Adsorbed layer on the rectangular lattice, with a hard core, V₂, V₃, V₄ and V₆

The infinite rectangular lattice consists of the integer points (x, y), with metric R² = x² + 2y². Each site has an occupation n = 0 or 1, and H = Σ V nᵢnⱼ, counting each pair once, with couplings labelled by symmetry class. No two particles may form a pair of class 1. The particles model adatoms on the hollow sites of an fcc(110) face, ignoring any lower symmetry of the substrate.

class | R² | example | pairs per site
1 | 1 | (0,0) to (1,0) | 1
2 | 2 | (0,0) to (0,1) | 1
3 | 3 | (0,0) to (1,1) | 2
4 | 4 | (0,0) to (2,0) | 1
6 | 8 | (0,0) to (0,2) | 1

Bound the least energy per site E₀ at each coverage θ from 0 to close packing, for (V₂, V₃, V₄, V₆) = (−12, 2, 2, 7), (6, 5, −4, 1), (6, 2, 1, −1), (5, 3, 1, 1), (12, 7, 5, 1), (20, 14, 14, 7), (6, 4, 1, 1), (6, 3, 3, 1) and (3, 1, 1, 3).

With spatial averages θ = ⟨n⟩ and P = ⟨nᵢnⱼ⟩, the energy per site is E = V₂P₂ + 2V₃P₃ + V₄P₄ + V₆P₆. An inequality that holds in every state of a small cluster can be averaged over all the cluster's symmetry images. That makes it a linear constraint on these moments in any configuration, periodic or not. Below, a, b, c, … are the values on a cluster's sites, in order, and brackets give the classes of their pairs. Coexisting domains of two structures attain the chord between their points (θ, E). Kanamori's method proves a chord to be E₀ by writing E minus the chord as a sum of nonnegative terms.

For (−12, 2, 2, 7), E = −12P₂ + 4P₃ + 2P₄ + 7P₆. A search of periodic cells suggests these structures, with moments (θ, P₂, P₃, P₄, P₆):
I: the empty lattice; (0, 0, 0, 0, 0); E = 0
II: particles only at (0,0), (0,3), with periods (2,2), (2,−2) (8-site cell); (1/4, 1/8, 0, 0, 0); E = −3/2
III: particles only where x ≡ 0 mod 3 (3-site cell); (1/3, 1/3, 0, 0, 1/3); E = −5/3
IV: particles only where x ≡ 0 mod 2 (2-site cell); (1/2, 1/2, 0, 1/2, 1/2); E = −3/2

On the straight row a (0,0), b (0,1), c (0,2) [ab, bc in class 2; ac in 6], the integer N = a−b+c has ⟨N⟩ = θ and ⟨N²⟩ = 3θ − 4P₂ + 2P₆, so N(N−1) ≥ 0 gives L₁ = θ − 2P₂ + P₆ ≥ 0.
Chord I–II is exact, as E + 6θ = 6L₁ + 4P₃ + 2P₄ + P₆ ≥ 0.
On the rhombus a (0,−1), b (−1,0), c (1,0), d (0,1) [ab, ac, bd, cd in 3; bc in 4; ad in 6], N = a+b+c+d has ⟨N⟩ = 4θ and ⟨N²⟩ = 4θ + 8P₃ + 2P₄ + 2P₆, so (N−1)(N−2) ≥ 0 gives L₂ = 1 − 4θ + 4P₃ + P₄ + P₆ ≥ 0.
Chord II–III is exact, as E − (−2θ − 1) = 6L₁ + L₂ + P₄ ≥ 0.
On (0,0), (1,0), (2,0) [ab, bc excluded; ac in 4], (a+b+c−1)(a+b+c−2) ≥ 0 gives L₃ = 1 − 3θ + P₄ ≥ 0.
Chord III–IV is exact, as E − (θ − 2) = 6L₁ + L₂ + L₃ ≥ 0.
On (0,0), (2,0) [in class 4], L₄ = ⟨b(1−a)⟩ = θ − P₄ ≥ 0.
Also 1/2 − θ = (1/2)L₃ + (1/2)L₄, so IV is close-packed.

So at chemical potential μ the ground state has θ = 1/4 for −6 < μ < −2 and θ = 1/3 for −2 < μ < 1. A linear program at fixed θ also bounds E₀, starting from the range that the one-site moment leaves each term alone (Fréchet's inequalities). The table gives its bound at the θ of II, III and IV as larger clusters are admitted, and the worst gap there, relative to |E| = 5/3 of III.

θ | 1/4 | 1/3 | 1/2 | gap
each term alone (Fréchet) | −3 | −4 | −6 | 270%
plus L on ≤ 3 sites | −3/2 | −2 | −2 | 30%
plus L on ≤ 4 sites | −3/2 | −5/3 | −3/2 | 0

For (6, 5, −4, 1), E = 6P₂ + 10P₃ − 4P₄ + P₆. The candidates are:
I: θ = 0, E = 0
V: particles only where 2x + y ≡ 0 mod 4 (4-site cell); (1/4, 0, 0, 1/4, 0); E = −1
VI: particles only where 3x + y ≡ 0, 1 mod 6 (6-site cell); (1/3, 1/6, 0, 1/3, 0); E = −1/3
IV: θ = 1/2, E = 3/2

Chord I–V is exact, as E + 4θ = 4L₄ + 6P₂ + 10P₃ + P₆ ≥ 0.
On the rectangle a (0,0), b (1,0), c (0,1), d (1,1) [ab, cd excluded; ac, bd in 2; ad, bc in 3], N = a+b+c+d has ⟨N⟩ = 4θ and ⟨N²⟩ = 4θ + 4P₂ + 4P₃, so (N−1)(N−2) ≥ 0 gives L₅ = 1 − 4θ + 2P₂ + 2P₃ ≥ 0.
Chord V–VI is exact, as E − (8θ − 3) = 4L₄ + 3L₅ + 4P₃ + P₆ ≥ 0.
Chord VI–IV is exact, as E − (11θ − 4) = L₁ + 4L₄ + 4L₅ + 2P₃ ≥ 0.
So θ = 1/4 for −4 < μ < 8 and θ = 1/3 for 8 < μ < 11. At θ = 1/2 the linear program's bound, with Fréchet's inequalities always kept, drops from 3/2 to −3/2 without L₅. No other single L matters there.

For (6, 2, 1, −1), E = 6P₂ + 4P₃ + P₄ − P₆. The candidates are:
I: θ = 0, E = 0
VII: particles only where x + 2y ≡ 0 mod 4 (4-site cell); (1/4, 0, 0, 0, 1/4); E = −1/4
VIII: particles only where 2x + 3y ≡ 0, 1 mod 6 (6-site cell); (1/3, 0, 1/6, 0, 1/3); E = 1/3
IX: particles only where x + y ≡ 0 mod 2 (2-site cell); (1/2, 0, 1/2, 1/2, 1/2); E = 2

On (0,0), (0,2) [in class 6], L₆ = ⟨b(1−a)⟩ = θ − P₆ ≥ 0.
Chord I–VII is exact, as E + θ = L₆ + 6P₂ + 4P₃ + P₄ ≥ 0.
Chord VII–VIII is exact, as E − (7θ − 2) = 2L₅ + L₆ + 2P₂ + P₄ ≥ 0.
Chord VIII–IX is exact, as E − (10θ − 3) = L₃ + 2L₅ + L₆ + 2P₂ ≥ 0.
So θ = 1/4 for −1 < μ < 7 and θ = 1/3 for 7 < μ < 10. At θ = 1/2 the linear program's bound drops from 2 to 3/2 without L₃ and 0 without L₅. No other single L matters there.

For (5, 3, 1, 1), E = 5P₂ + 6P₃ + P₄ + P₆. The candidates are:
I: θ = 0, E = 0
X: particles only where 2x − y ≡ 0 mod 5 (5-site cell); (1/5, 0, 0, 0, 0); E = 0
VII: θ = 1/4, E = 1/4
XI: particles only where x − y ≡ 0 mod 3 (3-site cell); (1/3, 0, 1/6, 0, 0); E = 1
XII: particles only where 2x − y ≡ 0, 1 mod 5 (5-site cell); (2/5, 1/5, 1/10, 1/5, 0); E = 9/5
XIII: particles only where 2x + y ≡ 0, 1 mod 4 (4-site cell); (1/2, 1/4, 1/4, 1/2, 0); E = 13/4

Chord I–X is exact, as E = 5P₂ + 6P₃ + P₄ + P₆ ≥ 0.
On a (0,−1), b (−1,0), c (0,0), d (1,0), e (0,1) [bc, cd excluded; ac, ce in 2; ab, ad, be, de in 3; bd in 4; ae in 6], N = a+b+c+d+e has ⟨N⟩ = 5θ and ⟨N²⟩ = 5θ + 4P₂ + 8P₃ + 2P₄ + 2P₆, so (N−1)(N−2) ≥ 0 gives L₇ = 1 − 5θ + 2P₂ + 4P₃ + P₄ + P₆ ≥ 0.
Chord X–VII is exact, as E − (5θ − 1) = L₇ + 3P₂ + 2P₃ ≥ 0.
Chord VII–XI is exact, as E − (9θ − 2) = L₅ + L₇ + P₂ ≥ 0.
Chord XI–XII is exact, as E − (12θ − 3) = (1/2)L₃ + 2L₅ + (1/2)L₇ + (1/2)P₆ ≥ 0.
Chord XII–XIII is exact, as E − ((29/2)θ − 4) = (1/2)L₁ + L₃ + 3L₅ + (1/2)P₆ ≥ 0.
So θ = 1/5 for 0 < μ < 5, θ = 1/4 for 5 < μ < 9, θ = 1/3 for 9 < μ < 12 and θ = 2/5 for 12 < μ < 29/2. At θ = 1/2 the linear program's bound drops from 13/4 to 25/8 without L₁, 11/4 without L₃ and 7/4 without L₅. No other single L matters there.

For (12, 7, 5, 1), E = 12P₂ + 14P₃ + 5P₄ + P₆. The candidates are:
I: θ = 0, E = 0
X: θ = 1/5, E = 0
VII: θ = 1/4, E = 1/4
XI: θ = 1/3, E = 7/3
XII: θ = 2/5, E = 24/5
IV: θ = 1/2, E = 9

Chord I–X is exact, as E = 12P₂ + 14P₃ + 5P₄ + P₆ ≥ 0.
Chord X–VII is exact, as E − (5θ − 1) = L₇ + 10P₂ + 10P₃ + 4P₄ ≥ 0.
Chord VII–XI is exact, as E − (25θ − 6) = 5L₅ + L₇ + 4P₄ ≥ 0.
Chord XI–XII is exact, as E − (37θ − 10) = 4L₃ + 5L₅ + L₇ ≥ 0.
Chord XII–IV is exact, as E − (42θ − 12) = L₁ + 5L₃ + 7L₅ ≥ 0.
So θ = 1/5 for 0 < μ < 5, θ = 1/4 for 5 < μ < 25, θ = 1/3 for 25 < μ < 37 and θ = 2/5 for 37 < μ < 42. At θ = 1/2 the linear program's bound drops from 9 to 35/4 without L₁, 13/2 without L₃ and 19/4 without L₅. No other single L matters there.

For (20, 14, 14, 7), E = 20P₂ + 28P₃ + 14P₄ + 7P₆. The candidates are:
I: θ = 0, E = 0
X: θ = 1/5, E = 0
XI: θ = 1/3, E = 14/3
XII: θ = 2/5, E = 48/5
XIII: θ = 1/2, E = 19

Chord I–X is exact, as E = 20P₂ + 28P₃ + 14P₄ + 7P₆ ≥ 0.
Chord X–XI is exact, as E − (35θ − 7) = 7L₇ + 6P₂ + 7P₄ ≥ 0.
Chord XI–XII is exact, as E − (74θ − 20) = 10L₃ + 6L₅ + 4L₇ + 3P₆ ≥ 0.
Chord XII–XIII is exact, as E − (94θ − 28) = 4L₁ + 14L₃ + 14L₅ + 3P₆ ≥ 0.
So θ = 1/5 for 0 < μ < 35, θ = 1/3 for 35 < μ < 74 and θ = 2/5 for 74 < μ < 94. At θ = 1/2 the linear program's bound drops from 19 to 18 without L₁, 12 without L₃ and 14 without L₅. No other single L matters there.

For (6, 4, 1, 1), E = 6P₂ + 8P₃ + P₄ + P₆. The candidates are:
I: θ = 0, E = 0
X: θ = 1/5, E = 0
VII: θ = 1/4, E = 1/4
XII: θ = 2/5, E = 11/5
IV: θ = 1/2, E = 4

Chord I–X is exact, as E = 6P₂ + 8P₃ + P₄ + P₆ ≥ 0.
Chord X–VII is exact, as E − (5θ − 1) = L₇ + 4P₂ + 4P₃ ≥ 0.
Chord VII–XII is exact, as E − (13θ − 3) = 2L₅ + L₇ ≥ 0.
Chord XII–IV is exact, as E − (18θ − 5) = L₁ + L₃ + 4L₅ ≥ 0.
So θ = 1/5 for 0 < μ < 5, θ = 1/4 for 5 < μ < 13 and θ = 2/5 for 13 < μ < 18. At θ = 1/2 the linear program's bound drops from 4 to 15/4 without L₁, 7/2 without L₃ and 2 without L₅. No other single L matters there.

For (6, 3, 3, 1), E = 6P₂ + 6P₃ + 3P₄ + P₆. The candidates are:
I: θ = 0, E = 0
X: θ = 1/5, E = 0
VII: θ = 1/4, E = 1/4
XI: θ = 1/3, E = 1
XIII: θ = 1/2, E = 9/2

Chord I–X is exact, as E = 6P₂ + 6P₃ + 3P₄ + P₆ ≥ 0.
Chord X–VII is exact, as E − (5θ − 1) = L₇ + 4P₂ + 2P₃ + 2P₄ ≥ 0.
Chord VII–XI is exact, as E − (9θ − 2) = L₅ + L₇ + 2P₂ + 2P₄ ≥ 0.
Chord XI–XIII is exact, as E − (21θ − 6) = 3L₃ + 3L₅ + P₆ ≥ 0.
So θ = 1/5 for 0 < μ < 5, θ = 1/4 for 5 < μ < 9 and θ = 1/3 for 9 < μ < 21. At θ = 1/2 the linear program's bound drops from 9/2 to 3 without L₃ and 11/4 without L₅. No other single L matters there.

For (3, 1, 1, 3), E = 3P₂ + 2P₃ + P₄ + 3P₆. The candidates are:
I: θ = 0, E = 0
X: θ = 1/5, E = 0
XI: θ = 1/3, E = 1/3
XIII: θ = 1/2, E = 7/4

Chord I–X is exact, as E = 3P₂ + 2P₃ + P₄ + 3P₆ ≥ 0.
Chord X–XI is exact, as E − ((5/2)θ − 1/2) = (1/2)L₇ + 2P₂ + (1/2)P₄ + (5/2)P₆ ≥ 0.
On (0,0), (1,1), (0,2) [ab, bc in 3; ac in 6], (a−b+c)(a−b+c−1) ≥ 0 gives L₈ = θ − 2P₃ + P₆ ≥ 0.
Chord XI–XIII is exact, as E − ((17/2)θ − 5/2) = L₃ + (3/2)L₅ + (1/2)L₈ + (5/2)P₆ ≥ 0.
So θ = 1/5 for 0 < μ < 5/2 and θ = 1/3 for 5/2 < μ < 17/2. At θ = 1/2 the linear program's bound drops from 7/4 to 5/4 without L₃, 1 without L₅ and 3/2 without L₈. No other single L matters there.

The searches whose results were kept took 0.02 s, with candidate clusters and inequalities already listed.